Diffusion coefficient of an exclusion process with neighbour-dependent hopping

Each site of an infinite chain is empty (0) or holds a particle (1). Strings of adjacent sites change at these rates:
0100 ⇌ 0010: 4 both ways
0101 ⇌ 0011: 1 both ways
1100 ⇌ 1010: 1 both ways
1101 ⇌ 1011: 1 both ways
In equilibrium the sites are independent, and 0, 1 have probabilities 1/2, 1/2. Particles are conserved, so there is no gap: if nothing else is conserved, hydrodynamics predicts that a wave of small wave number k relaxes at the rate Dk². Bound the Green–Kubo coefficient D.

Bounds are rounded outwards (lower ones down, upper ones up). Percentages come from the printed bounds, and the one after “at least” is rounded down.

The density is 1/2, and the particle number's variance per site is χ = 1/4. By the Varadhan–Spohn formula, Dχ is the infimum of ΣPc(d + δG)². The sum is over the forward moves, of probability P, rate c and particle displacement d, and δG is the change in any weighted count G of local patterns. G = 0 gives Dχ ≤ (1/16)(4) + (1/16) + (1/16) + (1/16) = 7/16, so D ≤ 7/4.

Upper bounds. Let N count a pattern, with * for any site. Scaling one count optimally removes b²/A, where b = ΣPc·d·δG and A = ΣPc·δG². For G = N(1*11) − N(11*1), the flux Pc splits by (d, δG) as (1, −1): 9/128, (1, 0): 57/256, (1, 1): 1/8, (1, 2): 5/256. The distinct gains from a pattern of up to 4 sites that contains no 0, alone or less its mirror image:
G | b | A | D ≤
N(1*11) | 3/64 | 9/64 | 1.688
N(1*11) − N(11*1) | 3/32 | 35/128 | 1.622

Lower bounds. Take other reversible rates a, of either sign, on the same moves, such that forward minus backward rates in a window equal h(window less its last site) − h(window less its first). Then ΣPa·δG = 0 for every G, and Cauchy–Schwarz gives Dχ ≥ (ΣPad)²/Σ(Pa²/c).
With each rule padded to 4 sites, take a = 8 for 0100→0010, 5 for 0101→0011, 5 for 1100→1010, 2 for 1101→1011. Then h = 8[*1*] − 3[*11] + 3[1*1] − 3[11*], where brackets test a pattern. So Dχ ≥ (5/4)²/(35/8), and D ≥ 10/7.
With each rule padded to 6 sites, take a = 19 for 001000→000100, 16 for 001001→000101, 16 for 101000→100100, 13 for 101001→100101, 8 for 001010→000110, 10 for 001011→000111, 5 for 101010→100110, 7 for 101011→100111, 8 for 011000→010100, 5 for 011001→010101, 10 for 111000→110100, 7 for 111001→110101, 2 for 011010→010110, 4 for 011011→010111, 4 for 111010→110110, 6 for 111011→110111. Then h = 19[**1**] − 3[**1*1] − 11[**11*] + 5[**111] + 3[*1**1] + 8[*1*1*] − 5[*1*11] − 11[*11**] + 5[*111*] + 3[1**1*] − 3[1*1**] − 5[11*1*] + 5[111**]. So Dχ ≥ (35/16)²/(1617/128), and D ≥ 50/33.

Optimizing over all patterns, or all such rates, within a window:
sites | independent choices of a | D ≥ | D ≤ | seconds
2 | – | – | 1.750 | <0.01
3 | – | – | 1.750 | <0.01
4 | 2 | 1.428 | 1.622 | <0.01
5 | – | – | 1.605 | 0.01
6 | 4 | 1.5156 | 1.598 | 0.04
7 | – | – | 1.5960 | 0.3
8 | 10 | 1.577 | 1.5952 | 0.7
10 | 32 | 1.5878 | – | 1

So 1.5878 ≤ D ≤ 1.5952, a width of 0.46% of the upper bound. The uncorrelated estimate G = 0 is too high by at least 9.7%. With the same rates at other densities (a on 8 sites, G on 7):
density | bound from G = 0 | D ≥ | D ≤
1/10 | 3.430 | 3.401 | 3.407
1/4 | 2.688 | 2.571 | 2.589
3/4 | 1.188 | 1.110 | 1.115
9/10 | 1.030 | 1.014 | 1.016